A Delsarte–Yudin test of the harmonic frame {0, 1, 5, 8, 12, 21} modulo 28 as a ground state of exp(−r²) on ℂP⁵

N = 28 pure states of a system with 6 levels act as classical particles. Unit vectors x and y have the distance r = √(1 − |⟨x,y⟩|²). The energy E sums exp(−r²) over all 378 pairs, and E₀ is its minimum. The candidate is the states with amplitudes ω^(ja)/√6, where ω = exp(2πi/28), a runs over 0, 1, 5, 8, 12, 21, and j = 0, …, 27.

Bounds are rounded outwards (lower ones down, upper ones up). Unlike other decimals, differences from a bound (also as percentages) use its printed value, and shares of the slack are rounded so that they add up.

Among the a, the differences 1, 2, …, 14 modulo 28 occur 1, 0, 1, 2, 1, 0, 3, 2, 1, 0, 1, 2, 1, 0 times. So |Σ ω^(ja)|² = 4, 0, 4, 8, 4, 0, 18, 8, 4, 0, 4, 8, 4, 0 for j = 1, …, 14, and dividing by 36 gives the squared overlaps.

With t = |⟨x,y⟩|², a pair has f(t) = exp(t − 1). The zonal polynomials of ℂP⁵ are P₁ = (6t − 1)/5, P₂ = (28t² − 14t + 1)/15, P₃ = (120t³ − 108t² + 24t − 1)/35, … Decimals are calculated from unrounded values, and then rounded.
t | partners n | f | P₁ | P₂ | P₃
0 | 7 | 0.367879 | −1/5 | 1/15 | −1/35
1/9 | 12 | 0.411112 | −1/15 | −17/1215 | 121/8505
2/9 | 6 | 0.459426 | 1/15 | −59/1215 | 11/1215
1/2 | 2 | 0.606531 | 2/5 | 1/15 | −1/35
So E/N = ½ Σ n f = 5.73906. The candidate's structure factors S_k = 1 + Σ n P_k are S₁ = 0, S₂ = 154/135, S₃ = 392/405, so it's a 1-design. Any configuration's S_k are sums of squares, and for h = Σ c_k P_k,
2E/N = 28c₀ − h(1) + Σ n (f − h) + Σ_(k≥1) c_k S_k.
A bound needs h ≤ f and c₁, c₂, … ≥ 0.

Interpolating f at its own 0, 1/9, 1/9, 2/9, 2/9, 1/2, 1/2 gives Newton coefficients 0.367879, 0.389096, 0.19815, 0.068561, 0.0175247, 0.00373024, 0.000649622, and h = 0.439182 + 0.397899 P₁ + 0.134317 P₂ + 0.025174 P₃ + 0.00311938 P₄ + 0.000279063 P₅ + (1.70355×10⁻⁵) P₆. It proves E₀/N ≥ 5.6485, and misses the candidate by (c₂S₂ + c₃S₃ + c₄S₄ + c₅S₅ + c₆S₆)/2 ≈ 0.091.

With S₁ = 0 the 27 partners have the mean t = 11/81, so Jensen's inequality suggests a tangent there. At t = 11/81, f = 0.42139 and f′ = 0.42139, so the tangent is h = 0.434395 + 0.351158 P₁. The slack f − h = (t − 11/81)² f⁽²⁾(ξ)/2 is nonnegative, like every derivative of f. Hence E₀/N ≥ (28c₀ − h(1))/2 ≈ (28 × 0.434395 − 0.785553)/2, and
5.6887 ≤ E₀/N ≤ 5.7391.

These bounds differ by 0.0504, which is 27% of the 0.190 saved over random positions. Of the slack, 25.8% comes from t = 0, 1.5% from t = 1/9, 9.7% from t = 2/9 and 63.0% from t = 1/2. The candidate is not a ground state: numerical descent reaches a verified E/N ≤ 5.6899, which is below the candidate's E/N by 0.0492, or 98% of the gap. So 5.6887 ≤ E₀/N ≤ 5.6899.